Glauber dynamics of the Widom–Rowlinson mixture on the honeycomb lattice

Every site of the honeycomb lattice (each site has 3 neighbours) has a particle A or B, or none (0). A configuration's weight has a factor 0 per bond that joins A to B and 2/3 per particle. At rate 1 each site is redrawn given the rest. Bound the generator's least nonzero decay rate Δ, for all large periodic systems whose sides are multiples of 6 cells.

All bounds and ranges are rounded outwards (lower limits down, upper ones up). The percentage width comes from the printed bounds.

Dobrushin's bound. A one-site difference between two coupled copies heals at rate 1. It spreads to a neighbour no faster than its influence, the total variation by which it changes that neighbour's law. So Δ ≥ 1 − Σ influence. Throughout, outside neighbours are treated as independent, even if shared or adjacent, which only adds cases. A site's law, as one neighbour (the partner) changes, with one row for each value of its odds, up to symmetry:
other neighbours | odds A:0:B without the partner | odds if the partner is A, 0, B | influence
AB | 0:1:0 | 0:1:0, 0:1:0, 0:1:0 | 0
00 | 2:3:2 | 2:3:0, 2:3:2, 0:3:2 | 2/5
AA | 2:3:0 | 2:3:0, 2:3:0, 0:1:0 | 2/5
Here 1 − (3·2/5) is −1/5, so it fails.

Pairs. Minus the generator is a sum H of projectors hₓ = 1 − (conditional average over site x), which commute unless adjacent, so H² ≥ H + Σ{h,h′} over bonds. Also {h,h′} ≥ −c(h + h′), with c the two sites' maximal correlation given the rest. The largest distinct values:
their odds without each other | joint weights | c²
2:3:0, 0:3:2 | [[0,2,0], [0,3,2], [0,0,0]] | 4²/(2·5·5·2) = 4/25
So the largest c equals the largest influence, and this gains nothing on Dobrushin.

Clusters. A semidefinite program shares the products in H² among the bonds and the connected sets of k sites, so that each set's Σb{h,h′} + Σah is ≥ 0 for every boundary. Then Δ ≥ 1 − Σa, summed over the sets that contain a site.
k | shapes | boundary cases | Δ ≥ (each a constant) | Δ ≥ (each a depends on the neighbours) | unknowns in the latter | seconds
2 | 1 | 9 | fails (≈ −0.20) | fails (≈ −0.20) | 7 | 0.02
3 | 1 | 39 | fails (≈ −0.0086) | 0.0610 | 27 | 0.06
4 | 2 | 107 | 0.129 | 0.185 | 49 | 0.7
Without the positive products of non-neighbours, k = 4 gives none.

Upper bound. Δ ≤ ⟨H²⟩/⟨H⟩ for any test function. Take Σεₓuₓ, with u = 1, 0, −1 on A, 0, B and ε of one sign. With dₓ = hₓuₓ, the ratio is 1 + 2Σ_bonds Re(ε*ε′)⟨dd′⟩/Σ_sites |ε|²⟨d²⟩. Each average lies between its extremes over all boundary conditions of a surrounding patch:
patch | ⟨d²⟩ | ⟨dd′⟩ | Δ ≤
6 sites (0.01 s) | 0.224 to 0.464 | −0.164 to −0.047 | 0.697
10 sites (0.02 s) | 0.224 to 0.31 | −0.105 to −0.05 | 0.517
12 sites (0.1 s) | 0.248 to 0.305 | −0.0853 to −0.0528 | 0.481
Per cell, the last is 1 + (−6·0.0528)/(2·0.305). So 0.185 ≤ Δ ≤ 0.481, a width of 62% of the upper bound.